Ground-space overlaps and the gap of a 5-state chain with a matrix-product ground state

On an infinite chain with the states |0⟩, |1⟩, |2⟩, |3⟩, |4⟩, Ω has amplitudes ⋯A(s₁)A(s₂)⋯, where
A(0) = [[0,0,1], [1,0,0], [0,−2,0]]
A(1) = [[0,2,0], [0,0,−2], [1,0,0]]
A(2) = [[1,0,0], [0,2,0], [0,0,−1]]
A(3) = [[0,0,1], [−1,0,0], [0,−1,0]]
A(4) = [[0,2,0], [0,0,1], [−2,0,0]]
In H = Σhᵢ, each h projects 2 adjacent sites on the kernel of their density matrix in Ω. Bound the bulk gap Δ.

All bounds are rounded outwards (lower ones down, upper ones up). Percentages come from the printed bounds.

The entries of A(s₁)A(s₂) give the 2-site states that occur in Ω:
(1,1): |01⟩ − 2|04⟩ + 2|10⟩ − 2|13⟩ + |22⟩ + |31⟩ − 2|34⟩ + 2|40⟩ − 2|43⟩
(1,2): −2|00⟩ − |03⟩ + 4|12⟩ + 2|21⟩ + 2|24⟩ − 2|30⟩ − |33⟩ + 4|42⟩
(1,3): −|02⟩ − 4|11⟩ + 2|14⟩ + |20⟩ + |23⟩ − |32⟩ − 4|41⟩ + 2|44⟩
(2,1): |02⟩ − 2|11⟩ + 4|14⟩ + 2|20⟩ − 2|23⟩ − |32⟩ + |41⟩ − 2|44⟩
(2,2): 2|01⟩ + 2|04⟩ + 4|10⟩ + 2|13⟩ + 4|22⟩ − 2|31⟩ − 2|34⟩ − 2|40⟩ − |43⟩
(2,3): |00⟩ + |03⟩ + 2|12⟩ − 4|21⟩ + 2|24⟩ − |30⟩ − |33⟩ − |42⟩
(3,1): −2|00⟩ + 2|03⟩ + |12⟩ − |21⟩ + 2|24⟩ − |30⟩ + |33⟩ − 2|42⟩
(3,2): −4|02⟩ + 2|11⟩ + 2|14⟩ + 2|20⟩ + |23⟩ − 2|32⟩ − 4|41⟩ − 4|44⟩
(3,3): 4|01⟩ − 2|04⟩ + |10⟩ + |13⟩ + |22⟩ + 2|31⟩ − |34⟩ − 2|40⟩ − 2|43⟩
They span 9 of 25 dimensions. Products of length 2 span all 3×3 matrices and 3 sites have exactly 9 zero-energy states. So on any longer stretch those differ only by their end indices, and Ω is the infinite chain's only one.

Lower bounds. Let εₘ be the least nonzero level of m consecutive terms with open ends. Terms more than 1 apart commute, so their products are ≥ 0, and ‖h‖ ≤ 1. Squaring the block and adding its translates, as Knabe did, then gives Δ ≥ (mεₘ − 1)/(m − 1), which no length below makes positive. A semidefinite program also finds a γ for which H² − γH splits into positive m-term pieces and positive distant products, so Δ ≥ γ.
m | largest matrix | εₘ ≥ | unknowns in the program | γ | seconds
2 | 42 | 0.1610 | 51 | fails (≈ −0.40) | 0.09
3 | 209 | 0.1459 | 2301 | 0.0624 | 7

The transfer map E(X) = ΣA(s)XA(s)ᵀ is [[1,8,2], [2,4,5], [5,5,1]] on X₁₁,X₂₂,X₃₃ and [[2,−2,0], [−1,−2,−4], [−2,−3,−1]] on X₁₂,X₂₃,X₃₁ (likewise transposed). From (x − 11)(x² + 5x + 13)(x³ + x² − 18x + 34)² = 0 its top eigenvalue is λ = 11, with left eigenvector L = diag(5, 10, 6) and right R = diag(1, 1, 1). The next in modulus is −5.45, so the correlation length is 1.42.

Inner products of n-site ground states are entries of Eⁿ, here block by block:
E²: [[27,50,44], [35,57,29], [20,65,36]]; [[6,0,8], [8,18,12], [1,13,13]]
E³: [[347,636,348], [294,653,384], [330,600,401]]; [[−4,−36,−8], [−26,−88,−84], [−37,−67,−65]]
They fix δ = ‖G_XY G_YZ − G_XYZ‖, where G projects on the zero-energy states of adjacent stretches X, Y, Z. Following Fannes, Nachtergaele and Werner, cover the chain by blocks XY of m terms, s = |X| = |Z| sites apart. Each is at least εₘ(1 − G), and those projectors add up to an operator with gap at least 1 − 2δ. Averaging over the s placements gives Δ ≥ (s/m)εₘ(1 − 2δ):
2+1+2 sites: δ ≤ 0.685, no bound
2+2+2 sites: δ ≤ 0.289, Δ ≥ (2/3)·0.1459·0.422 ≥ 0.0410
Nachtergaele's martingale method instead sorts an excitation by the leftmost site Z at which it leaves the ground space. If YZ has n sites and m terms, X is infinite and δ√n < 1, then Δ ≥ εₘ(1 − δ√n)²/m:
∞+2+1 sites: δ ≤ 0.314, δ√3 ≤ 0.544, Δ ≥ 0.1610·0.456²/2 ≥ 0.0167
∞+3+1 sites: δ ≤ 0.162, δ√4 ≤ 0.324, Δ ≥ 0.1459·0.676²/3 ≥ 0.0222

One site has density matrix [[39,0,0,7,0], [0,66,0,0,−12], [0,0,51,0,0], [7,0,0,21,0], [0,−12,0,0,54]]/231. A single mode Σₓe^(ikx)(Oₓ − ⟨O⟩)Ω is orthogonal to Ω, so Δ is at most its energy f/S, where f and S are the Fourier sums over all x of ⟨O₀†HOₓ⟩ and of the connected Cₓ = ⟨O₀†Oₓ⟩. Cₓ and S come from unrounded values. The 9 best distinct bounds from the |s⟩⟨t| (all of these have ⟨O⟩ = 0), with k the best multiple of π/2 or π/3 for each O:
O | C₀, C₁, C₂ | f | k | S | Δ ≤
|0⟩⟨2| | 17/77, −1/77, 129/9317 | 0.2605 + 0.009140 cos k | π | 0.2932 | 0.858
|1⟩⟨0| | 13/77, 38/847, 4/847 | 0.1571 + 0.04867 cos k | 0 | 0.2728 | 0.755
|1⟩⟨2| | 17/77, −46/2541, 0.0218 | 0.1783 + 0.01430 cos k | π | 0.3400 | 0.483
|1⟩⟨3| | 1/11, −38/2541, 104/9317 | 0.0900 − 0.0119 cos k | π | 183/1141 | 0.636
|2⟩⟨0| | 13/77, −1/77, 129/9317 | 0.2139 − 0.003055 cos k | π | 0.2412 | 0.900
|2⟩⟨1| | 2/7, −46/2541, 0.0218 | 0.3603 + 0.01401 cos k | π | 0.4050 | 0.856
|4⟩⟨0| | 13/77, −12/847, 138/9317 | 0.1611 + 0.0009026 cos k | π | 869/3423 | 0.632
|4⟩⟨2| | 17/77, −4/2541, 0.00658 | 0.238 + 0.0238 cos k | π | 839/3423 | 0.874
|4⟩⟨3| | 1/11, 52/2541, 2/847 | 0.09596 + 0.008765 cos k | 0 | 0.1366 | 0.767
Optimizing a plane wave of one tensor that replaces the A's on 1, 2, 3 sites (36, 180, 900 parameters, 7 s) gives Δ ≤ 0.128, 0.110, 0.108 at k = π.

So 0.0624 ≤ Δ ≤ 0.108, a width of 42% of the upper bound. Overlapping blocks reach 38% of the upper bound, and the martingale method 21%.